Building the Kantorovich potential of three electrons on 7 sites of a triangular lattice

A finite lattice model has three electrons, at most one per site. Along two unit vectors at 60°, the sites are A (4,0), B (1,2), C (2,2), D (3,2), E (4,2), F (0,3), G (2,3). The gate-screened pair energy 100(1/r − 1/√(r² + 9)) is rounded to w = 68, 29, 22, 13, 10, 6 at squared distances r² = 1, 3, 4, 7, 9, 13. The mean occupations are ρ = A 0.6, B 0.4, C 0.2, D 0.2, E 0.4, F 0.6, G 0.6. A plan is a mixture of configurations (lists of occupied sites) with these means, and V is the least mean repulsion of any plan. No quantum state with these occupations has less.

The pair energies are
   B  C  D  E  F  G
A 13 22 29 22  6 13
B    68 22 10 68 29
C       68 22 29 68
D          68 13 68
E              6 29
F                22

Given any potential u on the sites, call a configuration's repulsion minus its sum of u its net energy. If c is the lowest of the 35 net energies, averaging gives V ≥ c + Σ u_i ρ_i. Start from the potential of ρ less the one unit of charge nearest the site (its own first), rounded: u = A 25, B 47, C 67, D 61, E 31, F 28, G 44. The lowest are ABD, CEF, with c = 64 − 25 − 47 − 61 = −69, so V ≥ −69 + 115 = 46.

If every lowest configuration has at most k electrons in a set S, but ρ(S) > k, raising u on S by δ gains δ(ρ(S) − k), until a fuller configuration ties. Each step scans many sets for an S with a large gain. It lists the configurations that are lowest, then one that ties with them soonest and its present net energy.
1. S = G has ρ = 0.6 but gets none from ABD, CEF. ABG has 1 there, at 55 − 25 − 47 − 44 = −61, so δ = 8. Now u = (25, 47, 67, 61, 31, 28, 52), c = −69, V ≥ 50.8.
2. S = DEG has ρ = 1.2 but gets 1 from ABD, ABG, CEF. BEG has 2 there, at 68 − 47 − 31 − 52 = −62, so δ = 7. Now u = (25, 47, 67, 68, 38, 28, 59), c = −76, V ≥ 52.2.
3. S = DFG has ρ = 1.4 but gets 1 from ABD, ABG, BEG, CEF. ADF has 2 there, at 48 − 25 − 68 − 28 = −73, so δ = 3. Now u = (25, 47, 67, 71, 38, 31, 62), c = −79, V ≥ 53.4.
4. S = FG has ρ = 1.2 but gets at most 1 from ABD, ABG, ADF, BEG, CEF. AFG has 2 there, at 41 − 25 − 31 − 62 = −77, so δ = 2. Now u = (25, 47, 67, 71, 38, 33, 64), c = −81, V ≥ 53.8.

The lowest configurations can now be mixed into ρ, and such a plan attains the bound:
probability | configuration | repulsion | sum of u
0.2 | ABG | 13 + 13 + 29 = 55 | 136
0.2 | ADF | 29 + 6 + 13 = 48 | 129
0.2 | AFG | 6 + 13 + 22 = 41 | 122
0.2 | BEG | 10 + 29 + 29 = 68 | 149
0.2 | CEF | 22 + 29 + 6 = 57 | 138
Hence V = 0.2·55 + 0.2·48 + 0.2·41 + 0.2·68 + 0.2·57 = 53.8, which is 47.24 below the mean field, Σ_{i<j} w_ij ρ_i ρ_j = 101.04. Relative to that 47.24, the gap was 17% initially, 6.4% after step 1, 3.4% after step 2 and 0.85% after step 3.